A moment hierarchy for spins 1 on a polyhedron of 5 triangles and 7 pentagons

All 15 sites have spin s = 1. H = Σ J Sᵢ·Sⱼ over 25 bonds:
J = 1 on the path 1–2–…–15, 1–5, 1–8, 2–10, 3–12, 4–15, 6–14, 7–9, 7–14, 9–11, 11–13, 13–15
It has 1.4×10⁷ states and 10 site symmetries. Enclose its ground-state energy E₀.

Bounds are rounded outwards (lower ones down, upper ones up). Gaps and percentages come from the printed bounds.

Luttinger–Tisza. As a matrix, J + diag(μ) ⪰ 0 for μ = 2.62 on {1…5}, 1.62 on {6,8,10,12,15} and 2.24 on {7,9,11,13,14}. Then H + ½Σ μSᵢ² is a sum of squares, and E₀ ≥ −½Σ μ s(s+1) = −½(5×2.62×2 + 5×1.62×2 + 5×2.24×2) ≥ −32.400. With s² instead, unentangled states have ⟨H⟩ ≥ −16.200.

Or split H into solvable pieces and their symmetry images, and add up the minima. S(A) sums the spins on the sites A:
  0.5 S₁·S(2,8) ≥ −0.5×1×(2 + 1) = −1.5 [10 images]
  0.5 S(6,7,14)² ≥ 0; likewise S(7,8,9)², S(9,10,11)², S(11,12,13)² and S(13,14,15)²
Pairs in several pieces get their full J: 2×0.5 = 1 on 1–2, 1–8 (and pairs equivalent by symmetry). Subtract the squares' s(s+1) terms, 7.5×2 = 15. So E₀ ≥ −10×1.5 − 15 = −30. Luttinger–Tisza's optimum would make 0.5 S₁·S(2,8) ≈ −1.81, below its minimum.

Singlets on 1–8, 2–10, 3–12, 4–15, 6–14, 7–9, 11–13 give E₀ ≤ −7×2 = −14.

Matrix-product states of spin 0 keeping 10, 30, 100 and 300 multiplets (4 s) certify E₀ ≤ −21.526, −21.996, −22.072 and −22.073. From below, minimize ⟨H⟩ over moments that obey ⟨O†O⟩ ≥ 0 for O in a growing span of operators, and two commutator conditions that any ground state meets. Quadratics are Sᵢ·Sⱼ, Sᵢ×Sⱼ and the symmetric traceless tensors SᵢᵃSⱼᵇ (also with i = j). Gaps are relative to the best trial energy, −22.073:
  the identity and the 15 spins, which is Luttinger–Tisza with the best μ (15 moments, <0.1 s): E₀ ≥ −32.361, gap 47%
  + quadratics on the 25 bonds (157 moments, <0.1 s): E₀ ≥ −23.867, gap 8.1%
  + quadratics on 70 pairs within distance 2 (552 moments, 0.4 s): E₀ ≥ −23.494, gap 6.4%
  + quadratics on all 105 pairs (618 moments, 0.8 s): E₀ ≥ −23.252, gap 5.3%
  + ⟨[H, Sᵢ·Sⱼ×Sₖ]⟩ = 0 (618 moments, 0.9 s): E₀ ≥ −23.205, gap 5.1%
  + ⟨[O†, [H, O]]⟩ ≥ 0 (618 moments, 3 s): E₀ ≥ −22.988, gap 4.1%
  + Sᵢ(Sⱼ·Sₖ) and Sᵢ·Sⱼ×Sₖ on connected sites (2529 moments, 11 s): E₀ ≥ −22.505, gap 2.0%
So −1.5004 ≤ E₀/15 ≤ −1.4715. Entanglement gains at least −16.2 + 22.073 = 5.873, and the enclosure's width, 0.432, is 7.4% of that.

The quadratics gain 9.109 in reaching −23.252. That bound falls to −23.943 (8% of the gain lost) without Sᵢ·Sⱼ, falls to −27.561 (47% of the gain lost) without Sᵢ×Sⱼ and falls to −23.342 (under 1% of the gain lost) without the tensors.

Uncertified mean ⟨Sᵢ·Sⱼ⟩ in the last relaxation (trial state in brackets), for 65 of the 105 pairs:
  distance 1: −0.983 (−0.958) on 5 pairs like 1–2, −1.421 (−1.456) on 5 pairs like 1–8, −0.564 (−0.480) on 10 pairs like 6–7, −0.968 (−1.041) on 5 pairs like 7–9
  distance 2: 0.255 (0.250) on 5 pairs like 1–3, 0.621 (0.666) on 10 pairs like 1–6, 0.296 (0.282) on 10 pairs like 1–7
  distance 3: −0.594 (−0.617) on 10 pairs like 1–11
  distance 4: 0.641 (0.688) on 5 pairs like 1–13
The pieces' gap of 36% arises as the trial state's unrounded correlations give 0.5 S₁·S(2,8) ≈ −1.21 against −1.5 and 0.5 S(6,7,14)² ≈ 1.00 against 0.

With ⟨H⟩ at most the trial energy, quadratics and commutators certify that in any ground state ⟨Sᵢ·Sⱼ⟩, averaged over the 10 pairs like 6–7, is in [−0.989, −0.326], out of [−2, 1]. Likewise S(S+1) ≤ 6.3, so the total spin is at most 2.